Ising model on the hexagonal lattice of chains, with J₁, J₂, J₃, J₅ and J₆

The infinite hexagonal lattice of chains consists of the integer points (x, y, z), with metric R² = 3x² + 3xy + 3y² + 2z². Each site has a spin σ = ±1, and H = Σ J σᵢσⱼ, counting each pair once, with couplings labelled by symmetry class.

class | R² | example | pairs per site
1 | 2 | (0,0,0) to (0,0,1) | 1
2 | 3 | (0,0,0) to (1,0,0) | 3
3 | 5 | (0,0,0) to (1,0,1) | 6
5 | 9 | (0,0,0) to (1,1,0) | 3
6 | 11 | (0,0,0) to (1,0,2), Δz = ±2 | 6

Bound the ground-state energy per site, E₀, for (J₁, J₂, J₃, J₅, J₆) = (3, −2, −1, 1, 1), (8, 6, 4, −3, 1), (20, 21, 3, 20, −22), (5, 3, 2, 2, −1) and (4, 1, −1, −1, 1).

With spatial averages C = ⟨σᵢσⱼ⟩, the energy per site is E = J₁C₁ + 3J₂C₂ + 6J₃C₃ + 3J₅C₅ + 6J₆C₆. An inequality that holds in every state of a small cluster can be averaged over all the cluster's symmetry images. That makes it a linear constraint on these moments in any configuration, periodic or not. Below, a, b, c, … are the values on a cluster's sites, in order, and brackets give the classes of their pairs. Each step adds a constraint that the last optimum violates, and minimizes E again. The steps were picked from a wider search, with the final certificate known.

For (3, −2, −1, 1, 1), E = 3C₁ − 6C₂ − 6C₃ + 3C₅ + 6C₆. Term by term, E ≥ −24 at the moments (C₁, C₂, C₃, C₅, C₆) = (−1, 1, 1, −1, −1).
On the triangle a (0,0,0), b (1,0,0), c (1,1,0) [ab, bc in class 2; ac in 5], ⟨(a−b+c)²⟩ = 3 − 4C₂ + 2C₅ ≥ 1, as the sum is odd, so L₁ = 1 − 2C₂ + C₅ ≥ 0. It was −2 at the last optimum; now linear programming gives E ≥ −18 at (−1, 1, 1, 1, −1).
On the right triangle a (0,0,0), b (1,0,0), c (0,0,1) [ac in 1; ab in 2; bc in 3], (a−b+c)² ≥ 1 gives L₂ = 1 + C₁ − C₂ − C₃ ≥ 0. It was −2; now E ≥ −15 at (0, 0, 1, −1, −1).
On (0,0,0), (1,1,0), (1,0,2) [ab in 5; ac, bc in 6], (a+b+c)² ≥ 1 gives L₃ = 1 + C₅ + 2C₆ ≥ 0. It was −2; now E ≥ −12 at (1, 1, 1, 1, −1).
On (0,0,0), (0,0,1), (1,0,2) [ab in 1; bc in 3; ac in 6], (a−b+c)² ≥ 1 gives L₄ = 1 − C₁ − C₃ + C₆ ≥ 0. It was −2; now E ≥ −9 at (0, 1, 0, 1, −1).
The certificate is E + 9 = (3/4)L₁ + (9/2)L₂ + (9/4)L₃ + (3/2)L₄, in which no term is negative. From above, a search of periodic cells suggests σ = −1 only where z ≡ 0, 1 mod 4 (4-site cell). Per cell 2 of 4, 0 of 12, 12 of 24, 0 of 12 and 24 of 24 pairs are antiparallel, which matches the optimum, so E₀ = −9.
Relative to the ordering energy (a uniformly random configuration’s energy minus this one’s), 9, the gap went 167%, 100%, 67%, 33%, 0, and dropping one constraint reopens it to 17% (L₁), 100% (L₂), 50% (L₃) or 33% (L₄). For general couplings the multipliers are (6J₃ − J₁ − 6J₂)/4 on L₁, (J₁ − 6J₃)/2 on L₂, (J₁ + 6J₂ − 6J₃ + 12J₅)/4 on L₃, (−J₁ − 6J₃)/2 on L₄ and 6J₃ + 6J₆ − 3J₂ − 6J₅ on (1 + C₆). Varying J₅ alone, the proof holds for 1/4 ≤ J₅ ≤ 1.

For (8, 6, 4, −3, 1), E = 8C₁ + 18C₂ + 24C₃ − 9C₅ + 6C₆. With L₁ to L₄, E ≥ −65 at (−1, −1, −1, 1, −1).
On (0,0,0), (0,1,0), (1,0,1) [ab in 2; ac, bc in 3], (a+b+c)² ≥ 1 gives L₅ = 1 + C₂ + 2C₃ ≥ 0. It was −2; now E ≥ −41 at (−1, −1, 0, 1, −1).
On the sites of L₂, (a+b+c)² ≥ 1 gives L₆ = 1 + C₁ + C₂ + C₃ ≥ 0. It was −1; now E ≥ −33 at (0, −1, 0, 1, −1).
On (0,0,0), (0,1,0), (1,0,2) [ab in 2; ac, bc in 6], (a+b+c)² ≥ 1 gives L₇ = 1 + C₂ + 2C₆ ≥ 0. It was −2; now E ≥ −29 at (−1, 1, −1, 1, −1).
On (0,0,0), (0,1,1), (1,0,2) [ab, bc in 3; ac in 6], (a+b+c)² ≥ 1 gives L₈ = 1 + 2C₃ + C₆ ≥ 0. It was −2; now E ≥ −83/3 at (−1/3, −1/3, −1/3, 1, −1/3).
On a (0,0,0), b (1,0,0), c (0,1,0), d (0,0,1), e (1,0,1) [ad, be in 1; ab, ac, bc, de in 2; ae, bd, cd, ce in 3], ⟨(a+b+c+d+e)²⟩ = 5 + 4C₁ + 8C₂ + 8C₃ ≥ 1, so L₉ = 1 + C₁ + 2C₂ + 2C₃ ≥ 0. It was −2/3; now E ≥ −67/3 at (1/3, −1/3, −1/3, 1, −1/3).
The certificate is E + 67/3 = (2/3)L₅ + (4/3)L₇ + (10/3)L₈ + 8L₉ + 9(1 − C₅). Take σ = −1 only where 2x − 2y + 3z ≡ 0, 1, 3 mod 6 (6-site cell). Per cell 2 of 6, 12 of 18, 24 of 36, 0 of 18 and 24 of 36 pairs are antiparallel, which matches the optimum, so E₀ = −67/3.
Relative to the ordering energy, 67/3, the gap went 191%, 84%, 48%, 30%, 24%, 0, and dropping one constraint reopens it to 1.2% (L₅), 7.5% (L₇), 30% (L₈) or 24% (L₉). The simpler choice of σ = −1 only where z ≡ 0 mod 2 (2-site cell) has moments (−1, 1, −1, 1, 1), so the certificate's nonzero term is L₇ = 4, and it lies (4/3)·4 = 16/3 above the lower bound.

For (20, 21, 3, 20, −22), E = 20C₁ + 63C₂ + 18C₃ + 60C₅ − 132C₆. With L₁ to L₉, E ≥ −257 at (−1, −1, 1, −1, 1).
On the sites of L₇, (a+b−c)² ≥ 1 gives L₁₀ = 1 + C₂ − 2C₆ ≥ 0. It was −2; now E ≥ −146 at (−1, 0, 0, −1, 1/2).
On (2,0,0), (0,1,0), (1,2,0) [all pairs in class 5], (a+b+c)² ≥ 1 gives L₁₁ = 1 + 3C₅ ≥ 0. It was −2; now E ≥ −113 at (−1, 1/3, −1/3, −1/3, 2/3).
On the sites of L₃, (a+b−c)² ≥ 1 gives L₁₂ = 1 + C₅ − 2C₆ ≥ 0. It was −2/3; now E ≥ −99 at (−1, −1/3, 1/3, −1/3, 1/3).
On the sites of L₄, (a+b−c)² ≥ 1 gives L₁₃ = 1 + C₁ − C₃ − C₆ ≥ 0. It was −2/3; now E ≥ −847/9 at (−5/9, −1/3, 1/9, −1/3, 1/3).
On a (0,0,0), b (1,0,0), c (1,1,0), d (1,0,1), e (0,1,2) [bd in 1; ab, bc in 2; ad, cd, de in 3; ac in 5; ae, be, ce in 6], ⟨(a+b+c+d−e)²⟩ = 5 + 2C₁ + 4C₂ + 2C₃ + 2C₅ − 6C₆ ≥ 1, so L₁₄ = 2 + C₁ + 2C₂ + C₃ + C₅ − 3C₆ ≥ 0. It was −4/9; now E ≥ −257/3 at (−1/3, −1/3, 1/3, −1/3, 1/3).
On a (0,0,0), b (1,1,0), c (1,0,1), d (1,0,2), e (0,1,2) [cd in 1; de in 2; ac, bc, ce in 3; ab in 5; ad, ae, bd, be in 6], ⟨(c+d+e−a−b)²⟩ = 5 + 2C₁ + 2C₂ − 2C₃ + 2C₅ − 8C₆ ≥ 1, so L₁₅ = 2 + C₁ + C₂ − C₃ + C₅ − 4C₆ ≥ 0. It was −2/3; now E ≥ −85 at (0, −1/3, 0, −1/3, 1/3).
The certificate is E + 85 = 24L₁₀ + (19/2)L₁₁ + (23/2)L₁₂ + 19L₁₄ + L₁₅. Take σ = −1 only where 2y + z ≡ 0, 1 mod 4 (4-site cell). Per cell 2 of 4, 8 of 12, 12 of 24, 8 of 12 and 8 of 24 pairs are antiparallel, which matches the optimum, so E₀ = −85.
Relative to the ordering energy, 85, the gap went 202%, 72%, 33%, 16%, 11%, 0.78%, 0, and dropping one constraint reopens it to 19% (L₁₀), 22% (L₁₁), 9.0% (L₁₂), 5.0% (L₁₄) or 0.78% (L₁₅). As C₆ = 1/3 + (1/6)L₁₁ − (1/2)L₁₂, any configuration within ε of E₀ has 1/3 − (1/23)ε ≤ C₆ ≤ 1/3 + (1/57)ε.

For (5, 3, 2, 2, −1), E = 5C₁ + 9C₂ + 12C₃ + 6C₅ − 6C₆. With L₁ to L₁₅, E ≥ −32/3 at (−1/3, 1/3, −2/3, −1/3, 1/3).
On (0,0,0), (1,1,0), (1,0,1) [ac, bc in 3; ab in 5], (a+b+c)² ≥ 1 gives L₁₆ = 1 + 2C₃ + C₅ ≥ 0. It was −2/3; now E ≥ −10 at (−1, 1/3, −1/3, −1/3, 1/3).
The certificate is E + 10 = (1/2)L₁ + 5L₉ + (1/2)L₁₁ + 3L₁₂ + L₁₆. Take σ = −1 only where y + 2z ≡ 0, 1 mod 4 (4-site cell). Per cell 4 of 4, 4 of 12, 16 of 24, 8 of 12 and 8 of 24 pairs are antiparallel, which matches the optimum, so E₀ = −10.
Relative to the ordering energy, 10, the gap went 6.7%, 0, and dropping one constraint reopens it to 13% (L₉), 10% (L₁₁) or 6.7% (L₁₆). Dropping just L₁ or L₁₂ costs nothing. For general couplings the multipliers are (2J₁ − 3J₂)/2 on L₁, J₁ on L₉, (J₂ − 2J₃ + 2J₅ + 2J₆)/2 on L₁₁, −3J₆ on L₁₂ and 3J₃ − J₁ on L₁₆. Varying J₂ alone, the proof holds for 2 ≤ J₂ ≤ 10/3. Below 2 the structure is beaten by σ = −1 only where z ≡ 0 mod 2 (2-site cell), with moments (−1, 1, −1, 1, 1).

For (4, 1, −1, −1, 1), E = 4C₁ + 3C₂ − 6C₃ − 3C₅ + 6C₆. With L₁ to L₁₆, E ≥ −40/3 at (−1/3, −1/3, 1, 1, −1/3).
On the sites of L₈, (a−b+c)² ≥ 1 gives L₁₇ = 1 − 2C₃ + C₆ ≥ 0. It was −4/3; now E ≥ −12 at (−1, −1/3, 1/3, 1, −1/3).
The certificate is E + 12 = L₂ + 4L₇ + 3L₁₃ + L₁₇ + 3(1 − C₅). Take σ = −1 only where 2x − 2y + 3z ≡ 0, 1, 2 mod 6 (6-site cell). Per cell 6 of 6, 12 of 18, 12 of 36, 0 of 18 and 24 of 36 pairs are antiparallel, which matches the optimum, so E₀ = −12.
Relative to the ordering energy, 12, the gap went 11%, 0, and dropping one constraint reopens it to 8.3% (L₇) or 11% (L₁₇). Dropping just L₂ or L₁₃ costs nothing. As C₂ = −1/3 − (2/3)L₂ + (1/3)L₇ + (2/3)L₁₃, any configuration within ε of E₀ has −1/3 − (2/3)ε ≤ C₂ ≤ −1/3 + (2/9)ε.

The searches whose results were kept took 1 s.